BeC₃²¹⁺ as a chain with a short middle bond: a two-sided bound from Temple's inequality, with the next level bounded by Sturmians

An electron moves around these fixed nuclei, with positions (x, y, z) in bohr:
  1: charge 4 at (0, 0, −0.612)
  2: charge 6 at (0, 0, −0.248)
  3: charge 6 at (0, 0, 0.032)
  4: charge 6 at (0, 0, 0.396)
E is the ground-state energy. In atomic units, without the constant repulsion between the nuclei, H = −∇²/2 + V, where V is the sum over the nuclei of −(charge)/(distance from the nucleus). Write Δ for ∇².
A variational calculation with many Gaussians gives E ≈ −63.94 (computed). It guides the search, but the proof does not rely on it. The task is to bound E from both sides, without a basis set. Proved bounds are rounded outwards at each step, and the window comes from the printed bounds.

Let E₁ be the next level among states that are even in x and y, as the lowest one is. On these states (H − E)(H − E₁) ≥ 0, as no level lies between. For a trial state with mean ⟨H⟩ < E₁ and variance σ² = ⟨H²⟩ − ⟨H⟩², that gives
  ⟨H⟩ − σ²/(E₁ − ⟨H⟩) ≤ E ≤ ⟨H⟩ (Temple's inequality).
E₁ may be replaced by a proved lower bound that is still above ⟨H⟩, but not by a variational estimate, which is too high. So first bound E₁ from below.

Let T = (k² − ∇²)/2. By the Birman–Schwinger principle, H has as many levels below −k²/2 as −kT⁻¹V has eigenvalues above k. For one nucleus of charge Z, that operator's eigenvalues are Z/n, and its eigenfunctions are the Sturmians of shell n, which are hydrogen-like orbitals that all have the exponent k. Keep the shells n ≤ N on each nucleus, and raise its other eigenvalues to Z/(N + 1). In the inner product ⟨f|T|g⟩, that gives
  −kT⁻¹V ≤ C + F,
where the number C is the sum of Z/(N + 1) over the nuclei, and F is the sum of Z(1/n − 1/(N + 1)) times the projection on each shell that is kept. F has finite rank, so its eigenvalues are those of a small matrix of the Sturmians' overlaps. These are polynomials times exponentials, such as (1 + kR) exp(−kR) for two 1s Sturmians a distance R apart. If C plus F's second largest eigenvalue on these states is at most k, then E₁ ≥ −k²/2. Here are the smallest such k, rounded up, as shells are added:
  N | size of the matrix | C | k | F's two largest eigenvalues | −k²/2, rounded down
  1 | 4 | 11.000 | 14 | 3.318, 2.999 | −98.0
  2 | 12 | 7.333 | 11.6 | 5.045, 4.169 | −67.3
  3 | 28 | 5.500 | 10.6 | 6.511, 5.100 | −56.2
At k = 10.6, the condition was verified in interval arithmetic, which proves E₁ ≥ −56.2.

Terms that are alike share a coefficient, and are written as sums:
  Σ is over all the nuclei
  Σ_A is over nucleus 1
  Σ_B is over nucleus 2
  Σ_C is over nucleus 3
  Σ_D is over nucleus 4
  Σ_K is over the pair (2, 3), 0.28 apart
  Σ_L is over the pair (1, 2), 0.36 apart
  Σ_M is over the pair (3, 4), 0.36 apart
Inside a sum, a is the electron's distance from the first nucleus and b from the second. So |∇a| = 1 and Δa = 2/a, and c = ∇a·∇b is the cosine of the angle between the directions to the two nuclei. Also r² = x² + y² + z².

Now take ψ = P, with P a combination of Slater-like functions, so that Hψ = VP − ΔP/2. The variance is the mean square of Hψ/ψ − ⟨H⟩, the deviation of the local energy. The tables of regions show where that is large, but do not steer the search. Each round scans a fixed list of functions, with exponents and constants sized from the variational calculation, skipping any that are nearly combinations of those in use. Of the candidates that do not raise ⟨H⟩ too far, it keeps the one that gives the least σ². The others shown are sampled afterwards, favouring a low σ² or ⟨H⟩ but leaving out near-ties with the one kept. These rounds are only computed, and the last state is then treated rigorously.

Using the computed E, draw an exponent at random near 0.9√(−2E), and round it. Start with equal orbitals on all the nuclei, P = Σ(exp(−11a)).
Then ⟨H⟩ ≈ −49.7 and σ² ≈ 2900. As ⟨H⟩ is above −56.2, this gives no lower bound yet.

Round 1. The variance comes from these regions:
  region | probability | share of σ² | mean deviation there
  within 0.1 of nucleus 1 | 7% | 43% | 80
  within 0.1 of nucleus 2 | 9% | 13% | 21
  within 0.1 of nucleus 3 | 9% | 13% | 18
  within 0.1 of nucleus 4 | 7% | 18% | 46
  in between | 64% | 12% | −19
  over 0.3 from every nucleus | 4% | 1% | −25
Some of the candidates have these Laplacians:
  f = z² exp(−11√(0.03 + r²))/(0.03 + r²), Δf = (2/(0.03 + r²) − 77z²/((0.03 + r²)√(0.03 + r²)) − 14z²/(0.03 + r²)² + 121r²z²/(0.03 + r²)² + 55r²z²/((0.03 + r²)²√(0.03 + r²)) + 8r²z²/(0.03 + r²)³) exp(−11√(0.03 + r²)).
  f = Σ_L((a + b) exp(−5.5a − 5.5b)), Δf = Σ_L((2/a − 11(a + b)/a + 2/b − 11(a + b)/b − 22(1 + c) + 60.5(1 + c)(a + b)) exp(−5.5a − 5.5b)).
  f = exp(−11√(0.1 + r²)), Δf = (121r²/(0.1 + r²) + 11r²/((0.1 + r²)√(0.1 + r²)) − 33/√(0.1 + r²)) exp(−11√(0.1 + r²)).
  f = Σ_D(exp(−30a)), Δf = Σ_D((900 − 60/a) exp(−30a)).
  f = Σ_M((a + b) exp(−5.5a − 5.5b)), Δf = Σ_M((2/a − 11(a + b)/a + 2/b − 11(a + b)/b − 22(1 + c) + 60.5(1 + c)(a + b)) exp(−5.5a − 5.5b)).
With the coefficients that minimize σ² for each of the 90 candidates, the results include:
  function | its coefficient | ⟨H⟩ | σ²
  z² exp(−11√(0.03 + r²))/(0.03 + r²) | 15 | −53.41 | 1590
  Σ_L((a + b) exp(−5.5a − 5.5b)) | 85 | −49.72 | 213
  exp(−11√(0.1 + r²)) | 58 | −61.92 | 276
  Σ_D(exp(−30a)) | −0.26 | −50.35 | 2480
  Σ_M((a + b) exp(−5.5a − 5.5b)) | 54 | −56.80 | 165
Keep Σ_M((a + b) exp(−5.5a − 5.5b)). Rounded, P = Σ(exp(−11a)) + 50 Σ_M((a + b) exp(−5.5a − 5.5b)).
Then ⟨H⟩ ≈ −56.88 and σ² ≈ 170. Temple's correction is about 170/0.68 ≈ 250.

Round 2. The variance comes from these regions:
  region | probability | share of σ² | mean deviation there
  within 0.1 of nucleus 1 | under 0.5% | 25% | 90
  within 0.1 of nucleus 2 | 1% | 5% | −19
  within 0.1 of nucleus 3 | 6% | 20% | −19
  within 0.1 of nucleus 4 | 6% | 5% | −5
  in between | 73% | 42% | 1
  over 0.3 from every nucleus | 14% | 3% | 3
Some of the candidates have these Laplacians:
  f = Σ_K(ab exp(−10a − 10b)), Δf = Σ_K((2a/b + 2b/a − 20a(2 + c) − 20b(2 + c) + 2c + 200ab(1 + c)) exp(−10a − 10b)).
  f = Σ_A(exp(−11a)/(0.5 + a)), Δf = Σ_A((−22/(a(0.5 + a)) + 121/(0.5 + a) − 2/(a(0.5 + a)²) + 22/(0.5 + a)² + 2/(0.5 + a)³) exp(−11a)).
  f = Σ_K(exp(−5.5a − 5.5b)), Δf = Σ_K((−11/a − 11/b + 60.5(1 + c)) exp(−5.5a − 5.5b)).
  f = Σ_M((a − b)² exp(−5.5a − 5.5b)), Δf = Σ_M((4(a − b)/a − 11(a − b)²/a − 4(a − b)/b − 11(a − b)²/b + 4(1 − c) + 60.5(1 + c)(a − b)²) exp(−5.5a − 5.5b)).
  f = Σ_C(exp(−11a)/(0.5 + a)), Δf = Σ_C((−22/(a(0.5 + a)) + 121/(0.5 + a) − 2/(a(0.5 + a)²) + 22/(0.5 + a)² + 2/(0.5 + a)³) exp(−11a)).
  f = Σ_M(b exp(−11a)), Δf = Σ_M((2/b − 22b/a + 121b − 22c) exp(−11a)).
With the coefficients that minimize σ² for each of the 89 candidates, the results include:
  function | its coefficient | ⟨H⟩ | σ²
  Σ_K(ab exp(−10a − 10b)) | no gain (meaning under about 1%)
  Σ_A(exp(−11a)/(0.5 + a)) | −0.42 | −57.68 | 107
  exp(−11√(0.1 + r²)) | no gain
  Σ_K(exp(−5.5a − 5.5b)) | 16 | −62.34 | 91.9
  Σ_M((a − b)² exp(−5.5a − 5.5b)) | 460 | −56.83 | 84.4
  Σ_C(exp(−11a)/(0.5 + a)) | 0.87 | −57.21 | 133
  Σ_M(b exp(−11a)) | 6.7 | −58.02 | 124
Keep Σ_M((a − b)² exp(−5.5a − 5.5b)). Rounded, P = Σ(exp(−11a)) + 300 Σ_M((a + b) exp(−5.5a − 5.5b)) + 500 Σ_M((a − b)² exp(−5.5a − 5.5b)).
Then ⟨H⟩ ≈ −56.84 and σ² ≈ 85. Temple's correction is about 85/0.64 ≈ 130.

Round 3. The variance comes from these regions:
  region | probability | share of σ² | mean deviation there
  within 0.1 of nucleus 1 | under 0.5% | 1% | 70
  within 0.1 of nucleus 2 | under 0.5% | 15% | −70
  within 0.1 of nucleus 3 | 8% | 7% | −8
  within 0.1 of nucleus 4 | 7% | 4% | 6
  in between | 72% | 68% | within ±0.5
  over 0.3 from every nucleus | 13% | 5% | 3
Some of the candidates have these Laplacians:
  f = Σ_L(a² exp(−11b)), Δf = Σ_L((6 − 22a²/b + 121a² − 44ac) exp(−11b)).
  f = Σ_K((a − b)² exp(−5.5a − 5.5b)), Δf = Σ_K((4(a − b)/a − 11(a − b)²/a − 4(a − b)/b − 11(a − b)²/b + 4(1 − c) + 60.5(1 + c)(a − b)²) exp(−5.5a − 5.5b)).
  f = Σ_C(exp(−11a)), Δf = Σ_C((121 − 22/a) exp(−11a)).
With the coefficients that minimize σ² for each of the 88 candidates, the results include:
  function | its coefficient | ⟨H⟩ | σ²
  Σ_L(a² exp(−11b)) | 100 | −57.43 | 79.5
  Σ_K(exp(−5.5a − 5.5b)) | 32 | −61.14 | 59.2
  Σ_K((a − b)² exp(−5.5a − 5.5b)) | no gain
  Σ_C(exp(−11a)) | 1.9 | −57.00 | 83.3
Keep Σ_K(exp(−5.5a − 5.5b)). Rounded, P = Σ(exp(−11a)) + 140 Σ_M((a + b) exp(−5.5a − 5.5b)) + 200 Σ_M((a − b)² exp(−5.5a − 5.5b)) + 30 Σ_K(exp(−5.5a − 5.5b)).
Then ⟨H⟩ ≈ −61.1 and σ² ≈ 59. Temple's correction is about 59/4.9 ≈ 12.

Round 4. The variance comes from these regions:
  region | probability | share of σ² | mean deviation there
  within 0.1 of nucleus 1 | under 0.5% | 4% | 48
  within 0.1 of nucleus 2 | 3% | 12% | −11
  within 0.1 of nucleus 3 | 11% | 8% | −4
  within 0.1 of nucleus 4 | 4% | 5% | 8
  in between | 72% | 63% | within ±0.5
  over 0.3 from every nucleus | 10% | 8% | 3
Some of the candidates have these Laplacians:
  f = Σ_K((a + b)² exp(−5.5a − 5.5b)), Δf = Σ_K((4(a + b)/a − 11(a + b)²/a + 4(a + b)/b − 11(a + b)²/b + 4(1 + c) − 44(1 + c)(a + b) + 60.5(1 + c)(a + b)²) exp(−5.5a − 5.5b)).
  f = Σ_M((a − b) exp(−11a)), Δf = Σ_M((2/a − 2/b − 44 + 22b/a + 121a − 121b + 22c) exp(−11a)).
  f = Σ_D(a² exp(−20a)), Δf = Σ_D((6 − 120a + 400a²) exp(−20a)).
  f = Σ_L(ab exp(−5.5a − 5.5b)), Δf = Σ_L((2a/b + 2b/a − 11a(2 + c) − 11b(2 + c) + 2c + 60.5ab(1 + c)) exp(−5.5a − 5.5b)).
  f = Σ_K(exp(−11b)/(0.5 + a)), Δf = Σ_K((−22/(b(0.5 + a)) + 121/(0.5 + a) − 2/(a(0.5 + a)²) + 22c/(0.5 + a)² + 2/(0.5 + a)³) exp(−11b)).
  f = Σ_K(b exp(−11a)), Δf = Σ_K((2/b − 22b/a + 121b − 22c) exp(−11a)).
  f = z exp(−11√(0.03 + r²))/(0.03 + r²), Δf = (−55z/((0.03 + r²)√(0.03 + r²)) − 10z/(0.03 + r²)² + 121r²z/(0.03 + r²)² + 55r²z/((0.03 + r²)²√(0.03 + r²)) + 8r²z/(0.03 + r²)³) exp(−11√(0.03 + r²)).
With the coefficients that minimize σ² for each of the 87 candidates, the results include:
  function | its coefficient | ⟨H⟩ | σ²
  Σ_K((a + b)² exp(−5.5a − 5.5b)) | 33 | −62.66 | 51.0
  Σ_M((a − b) exp(−11a)) | no gain
  Σ_D(a² exp(−20a)) | no gain
  Σ_L(ab exp(−5.5a − 5.5b)) | 54 | −61.80 | 57.1
  Σ_K(exp(−11b)/(0.5 + a)) | 1.2 | −61.27 | 57.2
  Σ_K(b exp(−11a)) | 53 | −62.18 | 47.8
  z exp(−11√(0.03 + r²))/(0.03 + r²) | 6.7 | −62.37 | 43.8
Keep z exp(−11√(0.03 + r²))/(0.03 + r²). Rounded, P = Σ(exp(−11a)) + 140 Σ_M((a + b) exp(−5.5a − 5.5b)) + 200 Σ_M((a − b)² exp(−5.5a − 5.5b)) + 60 Σ_K(exp(−5.5a − 5.5b)) + 7z exp(−11√(0.03 + r²))/(0.03 + r²).
Then ⟨H⟩ ≈ −62.4 and σ² ≈ 44. Temple's correction is about 44/6.2 ≈ 7.1.

Round 5. The variance comes from these regions:
  region | probability | share of σ² | mean deviation there
  within 0.1 of nucleus 1 | under 0.5% | 3% | 29
  within 0.1 of nucleus 2 | 4% | 17% | −1
  within 0.1 of nucleus 3 | 12% | 9% | 1
  within 0.1 of nucleus 4 | 3% | 3% | 5
  in between | 72% | 61% | −1
  over 0.3 from every nucleus | 9% | 7% | 1
Some of the candidates have these Laplacians:
  f = Σ_K(b² exp(−11a)), Δf = Σ_K((6 − 22b²/a + 121b² − 44bc) exp(−11a)).
  f = Σ_M((a² − b²) exp(−20a)), Δf = Σ_M((−120a + 40b²/a + 400a² − 400b² + 80bc) exp(−20a)).
With the coefficients that minimize σ² for each of the 86 candidates, the results include:
  function | its coefficient | ⟨H⟩ | σ²
  Σ_K(b² exp(−11a)) | 200 | −63.27 | 29.6
  exp(−11√(0.1 + r²)) | 42 | −62.71 | 40.5
  Σ_K(b exp(−11a)) | 63 | −62.83 | 36.0
  Σ_K((a + b)² exp(−5.5a − 5.5b)) | 42 | −63.42 | 32.5
  Σ_M((a² − b²) exp(−20a)) | −5.9 | −62.42 | 42.5
Keep Σ_K(b² exp(−11a)). Rounded, P = Σ(exp(−11a)) + 500 Σ_M((a + b) exp(−5.5a − 5.5b)) + 800 Σ_M((a − b)² exp(−5.5a − 5.5b)) + 270 Σ_K(exp(−5.5a − 5.5b)) + 25z exp(−11√(0.03 + r²))/(0.03 + r²) + 200 Σ_K(b² exp(−11a)).
Then ⟨H⟩ ≈ −63.2 and σ² ≈ 30. Temple's correction is about 30/7.0 ≈ 4.3.

Round 6. The variance comes from these regions:
  region | probability | share of σ² | mean deviation there
  within 0.1 of nucleus 1 | under 0.5% | 1% | −29
  within 0.1 of nucleus 2 | 6% | 14% | 3
  within 0.1 of nucleus 3 | 12% | 15% | 2
  within 0.1 of nucleus 4 | 2% | 3% | 5
  in between | 72% | 59% | −0.7
  over 0.3 from every nucleus | 8% | 8% | 1
Some of the candidates have these Laplacians:
  f = Σ_B(a exp(−11a)), Δf = Σ_B((2/a − 44 + 121a) exp(−11a)).
  f = Σ_M(exp(−11a − 5.5b)), Δf = Σ_M((−22/a − 11/b + 151.25 + 121c) exp(−11a − 5.5b)).
With the coefficients that minimize σ² for each of the 85 candidates, the results include:
  function | its coefficient | ⟨H⟩ | σ²
  Σ_K(ab exp(−10a − 10b)) | 880 | −63.39 | 28.0
  Σ_B(a exp(−11a)) | 27 | −63.73 | 17.4
  Σ_M(exp(−11a − 5.5b)) | 140 | −63.28 | 24.8
  Σ_K((a + b)² exp(−5.5a − 5.5b)) | 81 | −63.79 | 16.2
  Σ_L(a² exp(−11b)) | −28 | −63.47 | 25.5
Keep Σ_K((a + b)² exp(−5.5a − 5.5b)). Rounded, P = Σ(exp(−11a)) + 70 Σ_M((a + b) exp(−5.5a − 5.5b)) + 170 Σ_M((a − b)² exp(−5.5a − 5.5b)) + 80 Σ_K(exp(−5.5a − 5.5b)) + 7z exp(−11√(0.03 + r²))/(0.03 + r²) + 60 Σ_K(b² exp(−11a)) + 80 Σ_K((a + b)² exp(−5.5a − 5.5b)).
Then ⟨H⟩ ≈ −63.8 and σ² ≈ 17. Temple's correction is about 17/7.6 ≈ 2.2.

Round 7. The variance comes from these regions:
  region | probability | share of σ² | mean deviation there
  within 0.1 of nucleus 1 | under 0.5% | 1% | −7
  within 0.1 of nucleus 2 | 8% | 13% | 1
  within 0.1 of nucleus 3 | 11% | 27% | within ±0.5
  within 0.1 of nucleus 4 | 1% | 7% | 6
  in between | 71% | 43% | −0.6
  over 0.3 from every nucleus | 9% | 9% | 3.6
Some of the candidates have these Laplacians:
  f = Σ_A(exp(−11a)/(0.2 + a)), Δf = Σ_A((−22/(a(0.2 + a)) + 121/(0.2 + a) − 2/(a(0.2 + a)²) + 22/(0.2 + a)² + 2/(0.2 + a)³) exp(−11a)).
  f = Σ_K(exp(−11a − 5.5b)), Δf = Σ_K((−22/a − 11/b + 151.25 + 121c) exp(−11a − 5.5b)).
  f = Σ_M(ab exp(−5.5a − 5.5b)), Δf = Σ_M((2a/b + 2b/a − 11a(2 + c) − 11b(2 + c) + 2c + 60.5ab(1 + c)) exp(−5.5a − 5.5b)).
  f = Σ_M(exp(−10a − 10b)), Δf = Σ_M((−20/a − 20/b + 200 + 200c) exp(−10a − 10b)).
  f = Σ_L(exp(−10a − 10b)), Δf = Σ_L((−20/a − 20/b + 200 + 200c) exp(−10a − 10b)).
  f = Σ_M(exp(−11a)/(0.2 + b)), Δf = Σ_M((−22/(a(0.2 + b)) + 121/(0.2 + b) − 2/(b(0.2 + b)²) + 22c/(0.2 + b)² + 2/(0.2 + b)³) exp(−11a)).
With the coefficients that minimize σ² for each of the 84 candidates, the results include:
  function | its coefficient | ⟨H⟩ | σ²
  Σ_A(exp(−11a)/(0.2 + a)) | −0.084 | −63.78 | 15.9
  Σ_M(exp(−11a − 5.5b)) | 29 | −63.84 | 7.91
  Σ_K(exp(−11a − 5.5b)) | −11 | −63.86 | 12.8
  Σ_M(ab exp(−5.5a − 5.5b)) | −350 | −63.84 | 12.6
  Σ_M(exp(−10a − 10b)) | 65 | −63.80 | 11.4
  Σ_L(exp(−10a − 10b)) | no gain
  Σ_M(exp(−11a)/(0.2 + b)) | 2.3 | −63.84 | 8.84
Keep Σ_M(exp(−11a − 5.5b)). Rounded, P = Σ(exp(−11a)) + 70 Σ_M((a + b) exp(−5.5a − 5.5b)) + 100 Σ_M((a − b)² exp(−5.5a − 5.5b)) + 80 Σ_K(exp(−5.5a − 5.5b)) + 5z exp(−11√(0.03 + r²))/(0.03 + r²) + 63 Σ_K(b² exp(−11a)) + 100 Σ_K((a + b)² exp(−5.5a − 5.5b)) + 30 Σ_M(exp(−11a − 5.5b)).
Then ⟨H⟩ ≈ −63.8 and σ² ≈ 8.1. Temple's correction is about 8.1/7.6 ≈ 1.1.
One more round still finds a gain, but only seven rounds were planned, so stop here.

For the last state kept, integration with interval arithmetic on boxes, with separate bounds at the nuclei and far away, gives −63.87 ≤ ⟨H⟩ ≤ −63.83 and σ² ≤ 8.15. Temple's correction is at most 8.15/7.63 ≤ 1.07, which proves −64.94 ≤ E ≤ −63.83, a window of 1.1.